Pairing of 34 active electrons in shells of a spherical metal cluster: quasi-spin bounds

The model keeps seven levels (1s, 1p, 1d, 2s, 1f, 2p, 1g) at ε = 0, 1, 2.3, 2.9, 3.9, 5, 5.7 (in model units), with room for Ω = 1, 3, 5, 1, 7, 3, 9 time-reversed pairs. All 34 electrons are paired (seniority 0). With p_j pairs in level j, and S₊ = Σ S_j₊ creating a pair in any state,
H = 2 p₂ + 4.6 p₃ + 5.8 p₄ + 7.8 p₅ + 10 p₆ + 11.4 p₇ − G S₊S₋, G = 0.3.
Bound the lowest energy E in this sector.

Bounds are rounded outwards (lower ones down, upper ones up), and the terms that go into them to the safe side. Gaps come from the printed numbers, unless stated otherwise.

The levels are quasi-spins 1/2, 3/2, 5/2, 1/2, 7/2, 3/2, 9/2, with S_j₊S_j₋ = p_j(Ω_j − p_j + 1). The Fermi sea p = (1, 3, 5, 1, 7, 0, 0) gives E ≤ 89.4 − 0.3·(1·1 + 3·1 + 5·1 + 1·1 + 7·1) = 84.3. The total quasi-spin is ≤ 29/2, so its Casimir gives S₊S₋ ≤ 17·13 = 221 and E ≥ 89.4 − 0.3·221 = 23.1. The state φ that attains 221 fills each level to 17/29, and has energy (17/29)·222 − 66.3 ≤ 63.84.

Schur complement. The state φ draws 17 of 29 places without replacement, so its energy variance is (17·12/28)·[2046.96/29 − (222/29)²] ≤ 87.306. Orthogonal to φ the quasi-spin is ≤ 27/2, so S₊S₋ ≤ 16·12 and H ≥ 89.4 − 0.3·192 = 31.8. With φ's energy rounded down, the lower root of (63.837 − E)(31.8 − E) = 87.306 gives E ≥ 29.27.

Cauchy–Schwarz. Here the hole ordering S₊S₋ = S₋S₊ + 5 does better. With weights w = 0.03, 0.09, 0.14, 0.05, 0.24, 0.13, 0.32 of sum 1, S₋S₊ ≤ Σ S_j₋S_j₊/w_j, so H ≥ Σ f_j(p_j) − 1.5 with convex f_j:
f₁ = −(0.3/0.03)(p + 1)(1 − p), increments 10.00
f₂ = 2 p − (0.3/0.09)(p + 1)(3 − p), increments −1.33, 5.33, 12.00
f₃ = 4.6 p − (0.3/0.14)(p + 1)(5 − p), increments −1.83, 2.46, 6.74, 11.03, 15.31
f₄ = 5.8 p − (0.3/0.05)(p + 1)(1 − p), increments 11.80
f₅ = 7.8 p − (0.3/0.24)(p + 1)(7 − p), increments 1.55, 4.05, 6.55, 9.05, 11.55, 14.05, 16.55
f₆ = 10 p − (0.3/0.13)(p + 1)(3 − p), increments 7.69, 12.31, 16.92
f₇ = 11.4 p − (0.3/0.32)(p + 1)(9 − p), increments 4.84, 6.71, 8.59, 10.46, …, 19.84
The 17 smallest increments end at 11.55 (next: 11.80) and give p = (1, 2, 4, 0, 5, 1, 4), so E ≥ 0 − 6 + 7.685 − 6 + 24 + 0.769 + 22.162 − 1.5 ≥ 41.11.

Two-level pieces. Write H as a sum of six pieces, each with one step of the spectrum and a share of G, so that E is at least the sum of their minima. With q pairs above level k, a piece is tridiagonal in q, for two quasi-spins that Perron–Frobenius makes maximal.
k | piece | quasi-spins | q | lowest ≥
1 | 2 q − 0.003 S₊S₋ | 1/2, 14 | 16 to 17 | 31.372
2 | 2.6 q − 0.03 S₊S₋ | 2, 25/2 | 13 to 17 | 28.380
3 | 1.2 q − 0.042 S₊S₋ | 9/2, 10 | 8 to 17 | 3.155
4 | 2 q − 0.075 S₊S₋ | 5, 19/2 | 7 to 17 | 2.934
5 | 2.2 q − 0.093 S₊S₋ | 17/2, 6 | 0 to 12 | −8.314
6 | 1.4 q − 0.057 S₊S₋ | 10, 9/2 | 0 to 9 | −7.120
Piece 1 has diagonal (31.373, 33.388) and off-diagonal −0.003·(√204). Shifted by −31.372, its pivots are 0.00100, 0.18 > 0.
Piece 2 has diagonal (28.61, 31.18, 33.87, 36.68, 39.61) and off-diagonal −0.03·(√672, √990, √960, √612). Shifted by −28.380, its pivots are 0.230, 0.170, 0.262, 5.00, 11 > 0.
Summing all six, E ≥ 50.40.

Barta. No off-diagonal element of H is positive, so E is at least the least local energy Hψ/ψ of any ψ > 0. With the amplitude Π x_j^p_j on each placement of the 17 pairs, Hψ/ψ = Σ 2ε_j p_j − G[17 + (Σ p_j/x_j)(Σ (Ω_j − p_j) x_j)]. For x = 1, 0.872, 0.707, 0.638, 0.541, 0.389, 0.341, the five lowest of the 2,317 fillings p and the highest are
(0, 0, 0, 0, 5, 3, 9): 171.6 − 0.3·(17 + 43.3472·8.871) ≥ 51.14
(0, 0, 0, 1, 4, 3, 9): 169.6 − 0.3·(17 + 43.0662·8.774) ≥ 51.14
(0, 0, 4, 1, 0, 3, 9): 156.8 − 0.3·(17 + 41.331·8.11) ≥ 51.14
(1, 0, 3, 1, 0, 3, 9): 152.2 − 0.3·(17 + 40.916·7.817) ≥ 51.14
(1, 0, 4, 0, 0, 3, 9): 151 − 0.3·(17 + 40.763·7.748) ≥ 51.15
(0, 0, 4, 1, 7, 0, 5): 135.8 − 0.3·(17 + 34.827·6.854) ≥ 59.08
So E ≥ 51.14.

The projected BCS state (S₁₊ + 0.85 S₂₊ + 0.66 S₃₊ + 0.58 S₄₊ + 0.46 S₅₊ + 0.35 S₆₊ + 0.29 S₇₊)¹⁷|0⟩/17! has a squared norm of about 0.00106, the t¹⁷ coefficient of (1 + t) (1 + 0.7225 t)³ (1 + 0.4356 t)⁵ (1 + 0.3364 t) (1 + 0.2116 t)⁷ (1 + 0.1225 t)³ (1 + 0.0841 t)⁹. It has ⟨p⟩ ≈ 0.885, 2.54, 3.83, 0.716, 4.26, 1.40, 3.36 and, from unrounded values, Σ 2ε_j⟨p_j⟩ ≤ 112.44528 and ⟨S₊S₋⟩ ≥ 192.97847, so E ≤ 112.44528 − 0.3·192.97847 ≤ 54.5518. Barta's least and greatest local energies Hψ/ψ for a converged ψ > 0 (2,317 components, 0.1 s) give 54.5421 ≤ E ≤ 54.5422, with ⟨p⟩ ≈ 0.886, 2.54, 3.84, 0.716, 4.24, 1.39, 3.39. That upper bound is a gain of 29.7578 on the sea, of which this projected state misses 0.032%.

The column G = 0.3 gives the gap from each lower bound above to 54.5422, as a share of that gain. The other two use their own gains, and retuned, unrounded bounds.
method | G = 0.075 | G = 0.3 | G = 1.2 | time
Casimir | 2699% | 106% | 19% | <1 ms
Schur | 2693% | 85% | 5.0% | <1 ms
Cauchy–Schwarz | 258% | 45% | 33% | 0.1 s
two-level pieces | 365% | 14% | 0.78% | 0.6 s
Barta | 406% | 11% | 0.54% | 80 ms